Ground-state bootstrap of an anharmonic well in a magnetic field

A spinless particle of unit mass and charge moves in ℝ², with ħ = 1, in a uniform field B = 4 across the plane. H = ½(p − A)² + V, with A = ½B(−y, x) and
  V = −3(x² + y²) + (x² + y²)² + x²y² + 0.5x.
Bound the ground energy E₀ on both sides.

Bounds, including those on V and trial energies, are rounded outwards (lower ones down, upper ones up). Widths, growth factors and percentages come from the printed numbers, and keep two significant digits.

Expanded,
  H = 0.5p_x² + 0.5p_y² − 2xp_y + 2yp_x + x⁴ + 3x²y² + y⁴ − x² − y² + 0.5x.
Means are averaged over the symmetry y → −y with complex conjugation. The equations of motion are
  i[H, x] = p_x + 2y
  i[H, y] = p_y − 2x
  i[H, p_x] = 2p_y − 4x³ − 6xy² + 2x − 0.5
  i[H, p_y] = −2p_x − 6x²y − 4y³ + 2y
and stationarity gives
  O = y: ⟨p_y⟩ − 2⟨x⟩ = 0
  O = p_x: 2⟨p_y⟩ − 4⟨x³⟩ − 6⟨xy²⟩ + 2⟨x⟩ − 0.5 = 0
  O = xy: ⟨xp_y⟩ + ⟨yp_x⟩ − 2⟨x²⟩ + 2⟨y²⟩ = 0
  O = xp_x: ⟨p_x²⟩ + 2⟨xp_y⟩ + 2⟨yp_x⟩ − 4⟨x⁴⟩ − 6⟨x²y²⟩ + 2⟨x²⟩ − 0.5⟨x⟩ = 0
  O = yp_y: ⟨p_y²⟩ − 2⟨xp_y⟩ − 2⟨yp_x⟩ − 6⟨x²y²⟩ − 4⟨y⁴⟩ + 2⟨y²⟩ = 0
No operator lowers the ground energy, so ⟨O†[H, O]⟩ ≥ 0:
  O = x − iy: −⟨xp_y⟩ + ⟨yp_x⟩ + 2⟨x²⟩ + 2⟨y²⟩ + 1 ≥ 0
  O = p_x + ip_y: −2⟨p_x²⟩ − 2⟨p_y²⟩ + 4⟨x³p_y⟩ − 6⟨x²yp_x⟩ + 6⟨xy²p_y⟩ − 4⟨y³p_x⟩ − 2⟨xp_y⟩ + 2⟨yp_x⟩ + 0.5⟨p_y⟩ + 9⟨x²⟩ + 9⟨y²⟩ − 2 ≥ 0
  O = p_x − ip_y: 2⟨p_x²⟩ + 2⟨p_y²⟩ − 4⟨x³p_y⟩ + 6⟨x²yp_x⟩ − 6⟨xy²p_y⟩ + 4⟨y³p_x⟩ + 2⟨xp_y⟩ − 2⟨yp_x⟩ − 0.5⟨p_y⟩ + 9⟨x²⟩ + 9⟨y²⟩ − 2 ≥ 0
  O = p_x − ix: −⟨p_x²⟩ + 2⟨xp_y⟩ − 2⟨yp_x⟩ − 4⟨x⁴⟩ − 6⟨x²y²⟩ + 8⟨x²⟩ + 3⟨y²⟩ − 0.5⟨x⟩ − 0.5 ≥ 0
  O = p_y − iy: −⟨p_y²⟩ + 2⟨xp_y⟩ − 2⟨yp_x⟩ − 6⟨x²y²⟩ − 4⟨y⁴⟩ + 3⟨x²⟩ + 8⟨y²⟩ − 0.5 ≥ 0
Products of x and p are Weyl-ordered.

The lowest Landau level and V ≥ −2.873, which a sum of squares proves, give E₀ ≥ −0.873. With mixed moments, H equals −0.35 + v†Gv, where the positive pivots of G's Gaussian elimination show that it is a sum of squares:
  v = (p_y, ip_x, y², ixy, x², iy, x, 1), G = [0.5, −0.4843, 0, 0.1591, 0, −0.9722, −1, 0; −0.4843, 0.5, −0.1682, 0, −0.1683, 1, 0.9705, 0.2536; 0, −0.1682, 1, −0.8525, 0.9974, −0.3195, −0.0011, −1.503; 0.1591, 0, −0.8525, 1.0052, −0.8527, 0.0011, −0.3103, 1.284; 0, −0.1683, 0.9974, −0.8527, 1, −0.3196, 0, −1.503; −0.9722, 1, −0.3195, 0.0011, −0.3196, 2.006, 1.948, 0.4815; −1, 0.9705, −0.0011, −0.3103, 0, 1.948, 2.006, 0.00215; 0, 0.2536, −1.503, 1.284, −1.503, 0.4815, 0.00215, 2.2927], pivots ≈ 0.50, 0.031, 0.085, 0.18, 0.0051, 0.0035, 0.0044, 0.030
So E₀ ≥ −0.35.

By themselves, squares O†O with O above weight 2 add nothing, since their leading terms can't cancel. They count in the rows that impose both ⟨O†O⟩ ≥ 0 and ⟨O†[H, O]⟩ ≥ 0. The weights are 1 for x and y and 2 for each momentum. The table has the least and greatest ⟨H⟩ that the constraints allow, for all O up to a weight, from exactly checked semidefinite duals. The width between them is relative to E₀ − min V ≈ 3.10.

constraints | free moments | lower | upper | width | seconds
squares only | 16 | −0.31 | none | — | 0.01
both, weight 2 | 13 | −0.31 | 1.17 | 0.48 | 0.02
both, weight 3 | 27 | 0.204 | 1.08 | 0.28 | 0.07
both, weight 4 | 43 | 0.22972 | 0.70 | 0.15 | 0.3
both, weight 5 | 70 | 0.230124 | 0.245 | 0.0048 | 2
both, weight 6 | 99 | 0.23021282 | 0.2302170 | 1.3×10⁻⁶ | 11

A trial state with 46 oscillator states a mode gives E₀ ≤ 0.23021289. With constraints left out at weight 5, each bound's distance from the opposite end of the best interval, [0.23021282, 0.23021289], grows by the factor in brackets:

restriction | lower | upper
momenta appear in no product | 0.09 (×1600) | 1.11 (×59)
no product of two momenta | 0.22991 (×3.4) | 0.59 (×24)
no O above weight 2 mixes variables | 0.205 (×280) | 1.02 (×53)
⟨O†[H, O]⟩ ≥ 0 only to weight 4, stationarity kept | 0.22972 (×5.5) | 0.70 (×32)
⟨O†O⟩ only to weight 4 | 0.23007 (×1.6) | 0.324 (×6.3)

With ⟨H⟩ at most the trial state's energy, the constraints bound other means, beside uncertified values.

mean of | certified at weight 5 | an optimum with squares only
L = xp_y − yp_x | [1.8324, 1.8352] | 2.03
x² + y² | [1.28006, 1.28093] | 1.50
x | [−0.8773, −0.8756] | −0.23
x² − y² | [0.6127, 0.6141] | 0.046
(x² + y²)² | [2.1540, 2.1563] | 2.29

The trial states (x + iy)ᵐ exp(−(x² + y²)/4v) have energies
  m = 0: 0.25/v − 2v + 9v² ≤ 1.039 at v = 0.28
  m = 1: 0.5/v − 2 − 4v + 27v² ≤ 0.679 at v = 0.24
  m = 2: 0.75/v − 4 − 6v + 54v² ≤ 0.693 at v = 0.21
At B = 0, weight 5 and a trial state put the ground energy in [−0.755940, −0.755922], so the diamagnetic shift is in [0.9861348, 0.9861529]. Keeping the zero-field state adds B²⟨x² + y²⟩/8 ≈ 2.31, which is 130% above the shift's upper bound. In other fields, at weight 5:

B | E₀ | ⟨xp_y − yp_x⟩
2 | [−0.41368, −0.41325] | [0.6516, 0.6529]
6 | [1.009, 1.028] | [3.170, 3.191]
8 | [1.858, 1.876] | [4.626, 4.649]